Boundary terms in a cluster bound for the infinite-U Hubbard model on the kagome lattice at n = 4/9

Spin-½ electrons move on an infinite two-dimensional lattice with sites A, B and C in each cell, and the operators c are projected so that no site is doubly occupied. Each cell's bonds, with the far end's cell offset in brackets, are A–B, A–C, B–C, B–A(1,0), C–A(0,1), B–C(1,−1). Each site has four bonds.

  H = −Σ_bonds t T_ij,

with T_ij = Σ_σ (c†_iσ c_jσ + h.c.) and n_i = n_i↑ + n_i↓. Here t = 1. There are n = 4/9 electrons per site, or 4/3 per cell, and e is the ground-state energy per site.

Take the cluster A01 B01 C01 A02 C10 A11, with sites numbered 1 to 6 in that order. Sites are named by position, so B10 is site B of cell (1,0). Which equalities between the means of equivalent operators raise its lower bound on e most, once the weights of H's own terms are optimized?

Bounds are rounded outwards (lower ones down, upper ones up). Gaps and percentages come from the printed numbers.

Averaging a ground state over the lattice's symmetries keeps its energy and gives equivalent terms equal means. All sites are equivalent. So if a cluster operator h has the same total coefficient, for each type of term, as one cell of H − μ Σ n_i, then 3e − (4/3)μ = ⟨h⟩, which is at least the lowest level λ of h over all sectors of particle number and Sᶻ. Each bound has its own best μ, and a cluster's means refer to a mixture of the lowest states of h with the right density. The cluster has the bonds 12 13 23 25 26 34 56. Equal weights give
  h = −(6/7)(T_12 + T_13 + T_23 + T_25 + T_26 + T_34 + T_56) − μ[0.5(n_1 + n_2 + n_3 + n_4 + n_5 + n_6)],
and e ≥ −1.2083 at μ ≈ −0.47. The largest sector has 90 states. Some of the means that should agree are (uncertified)
  T_12 0.613, T_13 0.601, T_23 0.483, T_25 0.557, T_26 0.557, T_34 0.678, T_56 0.740;
  n_1 0.422, n_2 0.453, n_3 0.470, n_4 0.458, n_5 0.431, n_6 0.431.
The optimized weights, at μ = −0.27, round to
  h = −0.97 T_12 − 0.58 T_13 − 1.64 T_23 − 2.11(T_25 + T_26)/2 − 0.68 T_34 − 0.02 T_56 − 0.09 n_1 + 0.54 n_2 + 0.31 n_3 + 0.17 n_4 − 0.12(n_5 + n_6)/2.
With 0, 1, 2, … electrons the lowest levels are about 0.00, −2.37, −3.134, −3.132, −2.94, −2.17, 0.81. The proved minimum gives e ≥ [−3.1344 − 0.27 × 4/3]/3 = −1.1648. A separate certificate, not shown, has less rounded coefficients, and its own minimum over all particle numbers gives −1.1643.

Upper bounds come from trial states. Uncorrelated sites, filled at random, have energy 0. A Fermi sea with one fixed spin direction on each site (a net spin of 0.22 per site) gives e ≤ −0.8802. Separate strips holding 8/9 of the bonds, in matrix-product states of bond dimension 120, give e ≤ −0.8878. A gap is the distance from a lower bound to −0.8878, relative to the energy 0.8878 gained over the uncorrelated sites.

If operators F and G are equivalent in the lattice, a multiple of F − G may be added to h, and the best one forces ⟨F⟩ = ⟨G⟩. We write S_i for the spin at i and S_ij = ½ c†_i σ c_j + h.c. (σ being the Pauli matrices). For the five types of operator whose means disagree most, among simple ones on up to three orbitals, imposing just the most violated relation gives
  T_15 − T_24, with mean 0.316: e ≥ −1.1500;
  n_2 T_15 − n_3 T_24, with mean 0.212: e ≥ −1.1506;
  T_16 − T_14, with mean 0.189: e ≥ −1.1613;
  n_3 T_15 − n_1 T_24, with mean 0.154: e ≥ −1.1522;
  n_2 T_16 − n_3 T_14, with mean 0.127: e ≥ −1.1612.
Each step below makes such trials and keeps the best, reoptimizing all coefficients. An arrow is a translation, and ~ another symmetry.
step | F | G | their sites | ⟨F⟩, ⟨G⟩ before | both after | lower bound | its rise as a share of the starting gap
1 | T_15 | T_24 | A01 C10 ~ B01 A02 | 0.514, 0.198 | 0.273 | −1.1500 | 5.2%
2 | n_2 T_36 | n_3 T_24 | B01 C01 A11 ~ C01 B01 A02 | 0.173, 0.047 | 0.098 | −1.1422 | 2.8%
3 | S_5·S_23 | S_1·S_34 | C10 B01 C01 ~ A01 C01 A02 | −0.085, −0.160 | −0.106 | −1.1396 | 0.9%
4 | S_1·S_24 | S_6·S_15 | A01 B01 A02 ~ A11 A01 C10 | −0.069, −0.107 | −0.082 | −1.1376 | 0.7%
5 | S_2·S_6 | S_5·S_6 | B01 A11 ~ C10 A11 | −0.055, −0.089 | −0.061 | −1.1361 | 0.5%
6 | S_3·S_24 | S_2·S_15 | C01 B01 A02 ~ B01 A01 C10 | −0.115, −0.139 | −0.127 | −1.1338 | 0.8%
7 | T_36 | T_15 | C01 A11 ~ A01 C10 | 0.359, 0.326 | 0.338 | −1.1327 | 0.4%
8 | S_1·S_35 | S_5·S_16 | A01 C01 C10 ~ C10 A01 A11 | −0.077, −0.104 | −0.088 | −1.1320 | 0.3%
9 | S_3·S_46 | S_2·S_46 | C01 A02 A11 ~ B01 A02 A11 | −0.064, −0.083 | −0.078 | −1.1314 | 0.2%
10 | S_6·S_25 | S_2·S_13 | A11 B01 C10 ~ B01 A01 C01 | −0.124, −0.140 | −0.133 | −1.1309 | 0.2%
11 | S_1·S_23 | S_2·S_56 | A01 B01 C01 ~ B01 C10 A11 | −0.122, −0.141 | −0.136 | −1.1298 | 0.4%
12 | S_6·S_35 | S_2·S_14 | A11 C01 C10 ~ B01 A01 A02 | −0.085, −0.104 | −0.095 | −1.1291 | 0.3%
13 | n_1 n_5 | n_3 n_6 | A01 C10 ~ C01 A11 | 0.188, 0.175 | 0.179 | −1.1287 | 0.1%
14 | n_4 T_13 | n_3 T_25 | A02 A01 C01 ~ C01 B01 C10 | 0.242, 0.229 | 0.231 | −1.1285 | 0.1%
15 | S_3·S_16 | S_2·S_14 | C01 A01 A11 ~ B01 A01 A02 | −0.084, −0.096 | −0.092 | −1.1280 | 0.2%

At step 6 the largest mismatch, 0.028 between T_35 and T_14, would have gained 0.0001, against 0.0023 for the one kept.

Optimizing the weights of H's terms imposes 11 relations and gives −1.1643. Whole families add to that:
family | more relations | lower bound | share of that gap closed
+ S_k·S_ij | 35 | −1.1297 | 13%
+ n_k T_ij | 35 | −1.1367 | 10%
+ n_k S_i·S_j | 35 | −1.1378 | 10%
+ S_i·S_j | 10 | −1.1418 | 8.1%
+ T_ij | 4 | −1.1422 | 8.0%
+ n_i n_j | 10 | −1.1502 | 5.1%
+ n_k n_i n_j | 10 | −1.1562 | 2.9%
+ the families on up to two orbitals together | 24 | −1.1346 | 11%
+ the families on up to three orbitals together | 139 | −1.1218 | 15%
The single families' largest mismatches at the optimized weights are S_4·S_23 −0.033 against S_1·S_25 −0.153; n_2 T_15 0.199 against n_3 T_24 −0.013; n_6 S_3·S_4 −0.006 against n_4 S_2·S_6 −0.034; S_3·S_4 −0.017 against S_5·S_6 −0.115; T_15 0.514 against T_24 0.198; n_2 n_4 0.194 against n_1 n_5 0.145; n_3 n_5 n_6 0.056 against n_1 n_5 n_6 0.024.
The last row took 7 s from a warm start, and the 15 chosen relations reach 85% of its gain over their starting point.

Result: −1.1218 ≤ e ≤ −0.8878, a gap of 26%. The lower bound comes from adding the families on up to three orbitals together, by a separate certificate that is not shown.